Density-matrix bounds for HCP⁺ as the C–P bond stretches, (7e, 8o)

The model geometry is linear, with these bond lengths in Å: C–P 1.60; C–H 1.10. From there C–P is set to r = 1.4, 1.6, 1.9, 2.3, 2.7, 3.2 and 4 Å, the pieces moving rigidly. At each point H is the Coulomb Hamiltonian of 7 electrons in the 8 natural orbitals of a ²B₁ CASSCF/def2-SVP solution, with 7 inner orbitals (5 a₁, 1 b₁, 1 b₂) kept full. This finite model is defined by its integrals in double precision, and its lower bounds say nothing about the continuum.

Orbitals at 1.6 Å (C2v labels; main atomic weights):
1 (a₁): σ(C–H); C 2p 49%, H 1s 34%
2 (a₁): σ(C–P); C 2s 44%, P 3p 41%
3 (b₂): π(C–P); C 2p 52%, P 3p 47%
4 (b₁): π(C–P); C 2p 55%, P 3p 44%
5 (b₂): π*(C–P); P 3p 51%, C 2p 47%
6 (b₁): π*(C–P); P 3p 53%, C 2p 43%
7 (a₁): σ*(C–P, C–H); C 2s 39%, P 3p 32%
8 (a₁): σ*(C–P, C–H); H 1s 42%, C 2p 35%

E(r) is H's lowest doublet eigenvalue, in millihartree (mEh) from −378.635 hartree. The correlation energy will mean its depth below Φ, the high-spin determinant of these orbitals with most weight in that state. How do the lower bounds hold up along this path, and what do they prove about its shape?

Energy bounds are rounded outwards (lower ones down, upper ones up). The gaps and percentages that follow come from the printed numbers.

⟨H⟩ is linear in the one- and two-electron density matrices (the moments), so its minimum under conditions that every state obeys is a lower bound, here certified in interval arithmetic. The minimizing moments are called the optimum. With annihilators a, occupations n = a†a and their total N, ⟨B†B⟩ ≥ 0 for any linear combination B of monomials aa (D), a†a† (Q) or a†a (G). For aaa (T1) or a†aa (T2), the three-electron terms cancel in ⟨B†B + BB†⟩ ≥ 0. With S_z = S = 1/2, the sum rules are ⟨X(N↑ − 4)⟩ = ⟨X(N↓ − 3)⟩ = ⟨XS₊⟩ = 0 for X = 1 or a†a.

Full CI gives the trial state Ψ (²B₁), which is numerically exact, so the gaps below are the lower bounds' own slack.
r | natural occupations | weight of Φ | correlation energy | E ≤
1.4 Å | 1.98 1.98 1.95 0.99 0.05 0.02 0.02 0.01 | 0.95 | 87.1 | −43.865
1.6 Å | 1.98 1.97 1.91 0.98 0.09 0.03 0.03 0.02 | 0.92 | 106 | −106.033
1.9 Å | 1.97 1.95 1.83 0.96 0.17 0.05 0.05 0.02 | 0.86 | 141 | −68.15
2.3 Å | 1.97 1.91 1.58 0.96 0.42 0.07 0.06 0.02 | 0.70 | 178 | 12.55
2.7 Å | 1.98 1.91 1.25 1.00 0.75 0.06 0.03 0.02 | 0.49 | 204 | 54.693
3.2 Å | 1.98 1.92 1.10 1.00 0.90 0.04 0.04 0.02 | 0.41 | 229 | 84.684
4 Å | 1.98 1.93 1.03 1.00 0.97 0.05 0.02 0.01 | 0.37 | 251 | 107.588
At 2.7 Å, 3.2 Å and 4 Å, Φ is a poor reference. It may lie well above the Hartree–Fock determinant, which would make the relative gaps there look smaller.

Lower bounds, with each gap as a share of the correlation energy:
r | DQ | DQG | DQG+T1 | DQG+T1+T2
1.4 Å | −498 (521%) | −61.89 (21%) | −51.20 (8.4%) | −44.314 (0.52%)
1.6 Å | −684 (545%) | −128.5 (21%) | −115.96 (9.4%) | −106.966 (0.88%)
1.9 Å | −889 (582%) | −97.8 (21%) | −83.87 (11%) | −71.44 (2.3%)
2.3 Å | −1066 (606%) | −23.6 (20%) | −8.8 (12%) | 6.30 (3.5%)
2.7 Å | −1081 (557%) | 27.4 (13%) | 41.22 (6.6%) | 53.325 (0.67%)
3.2 Å | −1017 (481%) | 62.0 (9.9%) | 74.82 (4.3%) | 84.165 (0.23%)
4 Å | −844 (379%) | 83.2 (9.7%) | 98.45 (3.6%) | 107.196 (0.16%)
mean seconds | 0.5 | 0.7 | 1.4 | 9.6

Next is the DQG optimum, uncertified. An eigenvalue is the least value of a condition's mean square over B with coefficients of norm 1 (– if above −10⁻⁵). At 1.4 Å, 1.6 Å, 1.9 Å, 2.3 Å and 2.7 Å another doublet is so close that the optimum may resemble a mixture of states.
r | DQG gap | largest difference from Ψ's occupations | T1 eigenvalue | T2 eigenvalue | gap closed by T1
1.4 Å | 18.025 | 0.40 | −0.011 | −0.015 | 59%
1.6 Å | 22.467 | 0.41 | −0.016 | −0.019 | 56%
1.9 Å | 29.65 | 0.40 | −0.026 | −0.030 | 47%
2.3 Å | 36.15 | 0.24 | −0.034 | −0.047 | 41%
2.7 Å | 27.293 | 0.065 | −0.025 | −0.038 | 51%
3.2 Å | 22.684 | 0.068 | −0.025 | −0.037 | 57%
4 Å | 24.388 | 0.094 | −0.039 | −0.054 | 63%

At 1.6 Å, Ψ has the leading weights |22210000⟩ 0.921, |22012000⟩ 0.025, |22101100⟩ 0.017 (digits are occupations of that point's natural orbitals, in order). The DQG optimum violates T1, for example on orbitals 2 [σ(C–P)], 3, 4 [π(C–P)] and 5, 6 [π*(C–P)]. Take B₁ = a₄↑a₃↑a₂↓ and B₂ = a₆↑a₅↑a₂↓ (braces are anticommutators).
rounded mean of | Ψ | DQG
{B₁†, B₁} = n₂↓n₃↑n₄↑ + (1−n₂↓)(1−n₃↑)(1−n₄↑) = 1 − n₂↓ − n₃↑ − n₄↑ + n₂↓n₃↑ + n₂↓n₄↑ + n₃↑n₄↑ | 0.935 | 0.928
{B₂†, B₂} = n₂↓n₅↑n₆↑ + (1−n₂↓)(1−n₅↑)(1−n₆↑) | 0.011 | 0.000
{B₁†, B₂} = [n₂↓ + (1−n₂↓)]a†₃↑a†₄↑a₆↑a₅↑ = a†₃↑a†₄↑a₆↑a₅↑ | −0.072 | −0.081
In the last column B₂ has a mean square of about zero, which by Cauchy–Schwarz leaves no room for such a cross term. For B = B₁ + 8B₂, ⟨B†B + BB†⟩ = 0.928 + 64×0.000 − 16×0.081 = −0.368, against 0.487 in Ψ. Alone, this 2×2 block gains next to nothing.

That optimum also violates T2, for example on orbitals 3, 4 [π(C–P)] and 5 [π*(C–P)]. For B = a†₄↓a₅↑a₃↑, {B†, B} = n₃↑(1−n₄↓)n₅↑ + (1−n₃↑)n₄↓(1−n₅↑) = n₄↓ − n₃↑n₄↓ + n₃↑n₅↑ − n₄↓n₅↑ has the mean 0.003 in Ψ, but −0.007 in that optimum. Alone, this inequality gains next to nothing.

At 2.3 Å, where the DQG gap is largest in mEh, Ψ has the leading weights |22210000⟩ 0.703, |22012000⟩ 0.142, |22111000⟩ 0.048. The DQG optimum violates T1, for example on orbitals 4 [π(C–P)] and 7 [π*(C–P)]. For B = a₇↑a₄↓a₄↑, {B†, B} = n₄↑n₄↓n₇↑ + (1−n₄↑)(1−n₄↓)(1−n₇↑) = 1 − n₄↑ − n₄↓ − n₇↑ + n₄↑n₄↓ + n₄↑n₇↑ + n₄↓n₇↑ has the mean 0.009 in Ψ, but −0.018 in that optimum. Alone, this inequality gains next to nothing.

That optimum also violates T2, for example on orbitals 3, 4 [π(C–P)] and 5 [π*(C–P)]. For B = a†₄↓a₅↑a₃↑, {B†, B} = n₃↑(1−n₄↓)n₅↑ + (1−n₃↑)n₄↓(1−n₅↑) = n₄↓ − n₃↑n₄↓ + n₃↑n₅↑ − n₄↓n₅↑ has the mean 0.014 in Ψ, but −0.018 in that optimum. Alone, this inequality gains next to nothing.

At 4 Å, Ψ has the leading weights |22210000⟩ 0.372, |22012000⟩ 0.344, |22111000⟩ 0.238. The DQG optimum violates T1, for example on orbitals 3 [π(C–P)], 4 [P 3pπ] and 5 [π*(C–P)]. Take B₁ = a₅↓a₄↓a₄↑ and B₂ = a₄↓a₄↑a₃↓.
rounded mean of | Ψ | DQG
{B₁†, B₁} = n₄↑n₄↓n₅↓ + (1−n₄↑)(1−n₄↓)(1−n₅↓) = 1 − n₄↑ − n₄↓ − n₅↓ + n₄↑n₄↓ + n₄↑n₅↓ + n₄↓n₅↓ | 0.000 | 0.020
{B₂†, B₂} = n₃↓n₄↑n₄↓ + (1−n₃↓)(1−n₄↑)(1−n₄↓) | 0.000 | 0.017
{B₁†, B₂} = [n₄↑n₄↓ − (1−n₄↑)(1−n₄↓)]a†₅↓a₃↓ = −(1 − n₄↑ − n₄↓)a†₅↓a₃↓ | 0.000 | −0.053
In the last column the cross term's size exceeds the Cauchy–Schwarz limit √(0.020×0.017) = 0.018. For B = B₁ + B₂, ⟨B†B + BB†⟩ = 0.020 + 0.017 − 2×0.053 = −0.069, against 0.000 in Ψ. Alone, this 2×2 block, the better of two tried, gives E ≥ 84.2, closing 4.1% of the gap.

One point's lower bound and another's upper bound enclose E(4 Å) − E(1.6 Å), which the trial energies put at 213.621.
conditions | at least | at most | width over that
DQG | 83.2 − (−106.033) = 189.233 | 107.588 − (−128.5) = 236.088 | 22%
DQG+T1 | 98.45 − (−106.033) = 204.483 | 107.588 − (−115.96) = 223.548 | 8.9%
DQG+T1+T2 | 107.196 − (−106.033) = 213.229 | 107.588 − (−106.966) = 214.554 | 0.62%
DQG proves that 1.6 Å is the lowest of these points in this orbital space, whereas DQ cannot rule out 1.4 Å, 1.9 Å, 2.3 Å, 2.7 Å, 3.2 Å or 4 Å.